Is there a bond in the 2pπu state of an electron and the charges 1.5 and 1.5?

An electron in ℝ³ has H = −½Δ − 1.5/r_A − 1.5/r_B in atomic units, with A and B fixed R apart. In ξ = (r_A+r_B)/R and η = (r_B−r_A)/R, the level that becomes 2p in the united atom, 2pπu, has axial angular momentum m = 1, no node in ξ and no node in η. With its energy E(R), does W = E + 2.25/R have a well, or dip under its limit at infinite R?

Bounds are rounded outwards (lower ones down, upper ones up), with R²E rounded down and distances after "good to" up. The percentage and the limit on t come from the printed numbers, and are rounded down.

At large R, 2pπu becomes the symmetric pair of n = 2 parabolic states with n₁ = 0, n₂ = 0, at −9/32. There W ≈ −9/32 + 3/(4R) + 4/R³ (uncertified), which repels at long range through the charges 1.5 and 0.5 of the fragments.

With E = −2p²/R², 2r_Ar_B(H−E) is the sum of X = −∂(ξ²−1)∂ + 1/(ξ²−1) + p²(ξ²−1) − 3Rξ on ξ > 1 and Y = −∂(1−η²)∂ + 1/(1−η²) + p²(1−η²) on |η| < 1. X's lowest eigenvalue α and Y's lowest β grow with p and cancel at the level, so 2pπu lies above a trial energy exactly when α + β > 0 there. On Laguerre and Legendre series, X and Y are diagonal plus a sum of squares. Dropping the squares beyond a cut gives exact floors under α and β, and zeroing the coefficients beyond it gives ceilings. At R = 7, cuts at N Laguerre and L Legendre terms of the right parity give:
N | L | W ≥ | W ≤ | above −9/32?
2 | 2 | −0.2431 | −0.1887 | yes
2 | 3 | −0.1903 | −0.1898 | yes

By the virial theorem the product RE falls as R grows, with slope −⟨−½Δ⟩. So a floor under E at R keeps W ≥ −9/32 inwards as far as (RE + 2.25)/(−9/32). From R = 30:
E(30) ≥ −0.332, so RW ≥ 30×(−0.332) + 2.25 = −7.71, good to 27.5.
E(27.5) ≥ −0.336, so RW ≥ 27.5×(−0.336) + 2.25 = −6.99, good to 24.9.
E(24.9) ≥ −0.342, so RW ≥ 24.9×(−0.342) + 2.25 = −6.2658, good to 22.3.
E(22.3) ≥ −0.349, so RW ≥ 22.3×(−0.349) + 2.25 = −5.5327, good to 19.7.
E(19.7) ≥ −0.358, so RW ≥ 19.7×(−0.358) + 2.25 = −4.8026, good to 17.1.
E(17.1) ≥ −0.369, so RW ≥ 17.1×(−0.369) + 2.25 = −4.0599, good to 14.5.
E(14.5) ≥ −0.385, so RW ≥ 14.5×(−0.385) + 2.25 = −3.3325, good to 11.9.
E(11.9) ≥ −0.409, so RW ≥ 11.9×(−0.409) + 2.25 = −2.6171, good to 9.4.
E(9.4) ≥ −0.447, so RW ≥ 9.4×(−0.447) + 2.25 = −1.9518, good to 7.
E(7) ≥ −0.512, so RW ≥ 7×(−0.512) + 2.25 = −1.334, good to 4.8.
E(4.8) ≥ −0.615, so RW ≥ 4.8×(−0.615) + 2.25 = −0.702, good to 2.5.
E(2.5) ≥ −0.808, so RW ≥ 2.5×(−0.808) + 2.25 = 0.23, which isn't negative.
These 12 steps (70 ms) prove W ≥ −9/32 for all R ≤ 30. They exclude neither a well above −9/32 nor one beyond 30. The 0.75/R alone would allow steps of 0.75/(9/32) ≈ 2.67; the first is 2.5, and the shortest but the last 2.2.

As the lowest level of its symmetry, 2pπu also has a concave R²E, since in lengths scaled by R it is the minimum of expectation values that are linear in R. So its chords are floors, and 5 of them (with coefficients shown rounded) do the same work:
0 to 2: R²E from 0 to −3.48, so W ≥ 0.51/R ≥ 0.25500
2 to 5: R²E from −3.48 to −15.06, so W ≥ 4.24/R² − 1.61/R ≥ −0.15240
5 to 10: R²E from −15.06 to −43.55, so W ≥ 13.43/R² − 3.448/R ≥ −0.22131
10 to 20: R²E from −43.55 to −142.4, so W ≥ 55.3/R² − 7.635/R ≥ −0.26354
20 to 30: R²E from −142.4 to −298.03, so W ≥ 168.86/R² − 13.313/R ≥ −0.26241

At R = 7, E ≤ −0.51134 lies at least 0.23 under −9/32, which is at least 71.5% of the repulsion 2.25/7. Multiplying both charges by t and dividing R by t multiplies E by t² and the repulsion by t³, so 2pπu would dip under its limit for t < 0.715.